Temple's inequality for a lattice exciton on the complete bipartite graph of 2 + 3 sites

The bonds ⟨ij⟩ are 1–3, 1–4, 1–5, 2–3, 2–4, 2–5. An electron hops with amplitude −t and a hole with −t′. They have energy U on the same site and V on bonded sites. Enclose the lowest eigenvalue E₀ for
  (a) t = 1; t′ = 1; U = −2; V = 0
  (b) t = 1; t′ = 3; U = −3; V = 0
  (c) t = 2; t′ = 3; U = −2; V = −1

Bounds on energies and overlaps are rounded outwards (lower ones down, upper ones up). Percentages come from the rounded numbers as printed.

(a) Let ψ depend on the particles' sites, in the order named. No off-diagonal element is positive, so by Perron–Frobenius some ground state is nonnegative and has every symmetry. Up to the site permutations (3 4 5), (1 2) and (3 4), the amplitudes (with their weights) are ψ₁ on [1,1] (2), ψ₂ on [1,2] (2), ψ₃ on [1,3] (6), ψ₄ on [3,1] (6), ψ₅ on [3,3] (3), ψ₆ on [3,4] (6). The weight w counts the configurations that share an amplitude. H is symmetric for the squared norm Σ wψ², and ⟨H⟩ = Σ wψ(Hψ)/Σ wψ². On the amplitudes, H acts as
  (Hψ)₁ = −2ψ₁ − 3ψ₃ − 3ψ₄
  (Hψ)₂ = −3ψ₃ − 3ψ₄
  (Hψ)₃ = −ψ₁ − ψ₂ − ψ₅ − 2ψ₆
  (Hψ)₄ = −ψ₁ − ψ₂ − ψ₅ − 2ψ₆
  (Hψ)₅ = −2ψ₃ − 2ψ₄ − 2ψ₅
  (Hψ)₆ = −2ψ₃ − 2ψ₄

Delete row and column 4. What is left maps (5, 3, 4, 4, 2) to (−22, −12, −16, −16, −8), so none of its levels is below the smallest entry-by-entry ratio of the second vector to the first (Barta). By interlacing, the second level of these equations is at least β = −22/5. Then ⟨(H − E₀)(H − β)⟩ ≥ 0 gives E₀ ≥ ⟨H⟩ − σ²/(β − ⟨H⟩), for a state of variance σ² with ⟨H⟩ < β (Temple), while E₀ ≤ ⟨H⟩.

ψ = (4, 2, 2, 2, 2, 1) has Hψ = (−20, −12, −10, −10, −12, −8), and
  ⟨ψ|ψ⟩ = 32 + 8 + 24 + 24 + 12 + 6 = 106
  ⟨ψ|Hψ⟩ = −160 − 48 − 120 − 120 − 72 − 48 = −568
  ⟨Hψ|Hψ⟩ = 800 + 288 + 600 + 600 + 432 + 384 = 3104
So ⟨H⟩ = −568/106 = −284/53 ≤ −5.3584 and σ² = 3104/106 − (568/106)² ≈ 0.5696. In terms of the three sums, Temple's bound is (β⟨ψ|Hψ⟩ − ⟨Hψ|Hψ⟩)/(β⟨ψ|ψ⟩ − ⟨ψ|Hψ⟩), so E₀ ≥ [−(22/5)·(−568) − 3104]/[−(22/5)·106 + 568] = −756/127 ≥ −5.9528.

ψ = (14, 9, 8, 8, 9, 6) has Hψ = (−76, −48, −44, −44, −50, −32), and
  ⟨ψ|ψ⟩ = 392 + 162 + 384 + 384 + 243 + 216 = 1781
  ⟨ψ|Hψ⟩ = −2128 − 864 − 2112 − 2112 − 1350 − 1152 = −9718
  ⟨Hψ|Hψ⟩ = 11552 + 4608 + 11616 + 11616 + 7500 + 6144 = 53036
So ⟨H⟩ = −9718/1781 ≤ −5.4564 and σ² = 53036/1781 − (9718/1781)² ≈ 0.0055. Then E₀ ≥ [−(22/5)·(−9718) − 53036]/[−(22/5)·1781 + 9718] = −2141/392 ≥ −5.4618. This state's squared overlap with the ground state is at least (β − ⟨H⟩)/(β − E₀) (Eckart), and so by the lower bound at least 0.994.

Hence −5.4618 ≤ E₀ ≤ −5.4564, a gap of 0.16% of the trial energy's depth below the best unsymmetrized configuration (at −2). Numerically (uncertified) E₀ ≈ −5.45752, so the lower bound has 79% of the slack.

(b) Now
  (Hψ)₁ = −3ψ₁ − 9ψ₃ − 3ψ₄
  (Hψ)₂ = −9ψ₃ − 3ψ₄
  (Hψ)₃ = −3ψ₁ − 3ψ₂ − ψ₅ − 2ψ₆
  (Hψ)₄ = −ψ₁ − ψ₂ − 3ψ₅ − 6ψ₆
  (Hψ)₅ = −2ψ₃ − 6ψ₄ − 3ψ₅
  (Hψ)₆ = −2ψ₃ − 6ψ₄

Delete row and column 4. What is left maps (3, 2, 2, 1, 1) to (−27, −18, −18, −7, −4), so β = −9.

ψ = (4, 3, 3, 2, 3, 2) has Hψ = (−45, −33, −28, −28, −27, −18), and
  ⟨ψ|ψ⟩ = 32 + 18 + 54 + 24 + 27 + 24 = 179
  ⟨ψ|Hψ⟩ = −360 − 198 − 504 − 336 − 243 − 216 = −1857
  ⟨Hψ|Hψ⟩ = 4050 + 2178 + 4704 + 4704 + 2187 + 1944 = 19767
So ⟨H⟩ = −1857/179 ≤ −10.3743 and σ² = 19767/179 − (1857/179)² ≈ 2.8040. Then E₀ ≥ [−9·(−1857) − 19767]/[−9·179 + 1857] = −509/41 ≥ −12.4147.

ψ = (15, 11, 10, 9, 10, 7) has Hψ = (−162, −117, −102, −98, −104, −74), and
  ⟨ψ|ψ⟩ = 450 + 242 + 600 + 486 + 300 + 294 = 2372
  ⟨ψ|Hψ⟩ = −4860 − 2574 − 6120 − 5292 − 3120 − 3108 = −25074
  ⟨Hψ|Hψ⟩ = 52488 + 27378 + 62424 + 57624 + 32448 + 32856 = 265218
So ⟨H⟩ = −25074/2372 ≤ −10.5708 and σ² = 265218/2372 − (25074/2372)² ≈ 0.0696. Then E₀ ≥ [−9·(−25074) − 265218]/[−9·2372 + 25074] = −6592/621 ≥ −10.6152. This state's squared overlap with the ground state is at least 0.972.

Hence −10.6152 ≤ E₀ ≤ −10.5708, a gap of 0.59% of the trial energy's depth below the best unsymmetrized configuration (at −3). Numerically E₀ ≈ −10.5768, so the lower bound has 86% of the slack.

(c) Now
  (Hψ)₁ = −2ψ₁ − 9ψ₃ − 6ψ₄
  (Hψ)₂ = −9ψ₃ − 6ψ₄
  (Hψ)₃ = −3ψ₁ − 3ψ₂ − ψ₃ − 2ψ₅ − 4ψ₆
  (Hψ)₄ = −2ψ₁ − 2ψ₂ − ψ₄ − 3ψ₅ − 6ψ₆
  (Hψ)₅ = −4ψ₃ − 6ψ₄ − 2ψ₅
  (Hψ)₆ = −4ψ₃ − 6ψ₄

Delete row and column 3. What is left maps (4, 3, 5, 4, 3) to (−38, −30, −49, −38, −30), so β = −10.

ψ = (4, 3, 3, 3, 3, 2) has Hψ = (−53, −45, −38, −38, −36, −30), and
  ⟨ψ|ψ⟩ = 32 + 18 + 54 + 54 + 27 + 24 = 209
  ⟨ψ|Hψ⟩ = −424 − 270 − 684 − 684 − 324 − 360 = −2746
  ⟨Hψ|Hψ⟩ = 5618 + 4050 + 8664 + 8664 + 3888 + 5400 = 36284
So ⟨H⟩ = −2746/209 ≤ −13.1387 and σ² = 36284/209 − (2746/209)² ≈ 0.9807. Then E₀ ≥ [−10·(−2746) − 36284]/[−10·209 + 2746] = −1103/82 ≥ −13.4513.

ψ = (11, 9, 8, 8, 7, 6) has Hψ = (−142, −120, −106, −105, −94, −80), and
  ⟨ψ|ψ⟩ = 242 + 162 + 384 + 384 + 147 + 216 = 1535
  ⟨ψ|Hψ⟩ = −3124 − 2160 − 5088 − 5040 − 1974 − 2880 = −20266
  ⟨Hψ|Hψ⟩ = 40328 + 28800 + 67416 + 66150 + 26508 + 38400 = 267602
So ⟨H⟩ = −20266/1535 ≤ −13.2026 and σ² = 267602/1535 − (20266/1535)² ≈ 0.0247. Then E₀ ≥ [−10·(−20266) − 267602]/[−10·1535 + 20266] ≥ −13.2104. This state's squared overlap with the ground state is at least 0.997.

Hence −13.2104 ≤ E₀ ≤ −13.2026, a gap of 0.070% of the trial energy's depth below the best unsymmetrized configuration (at −2). Numerically E₀ ≈ −13.20462, so the lower bound has 74% of the slack.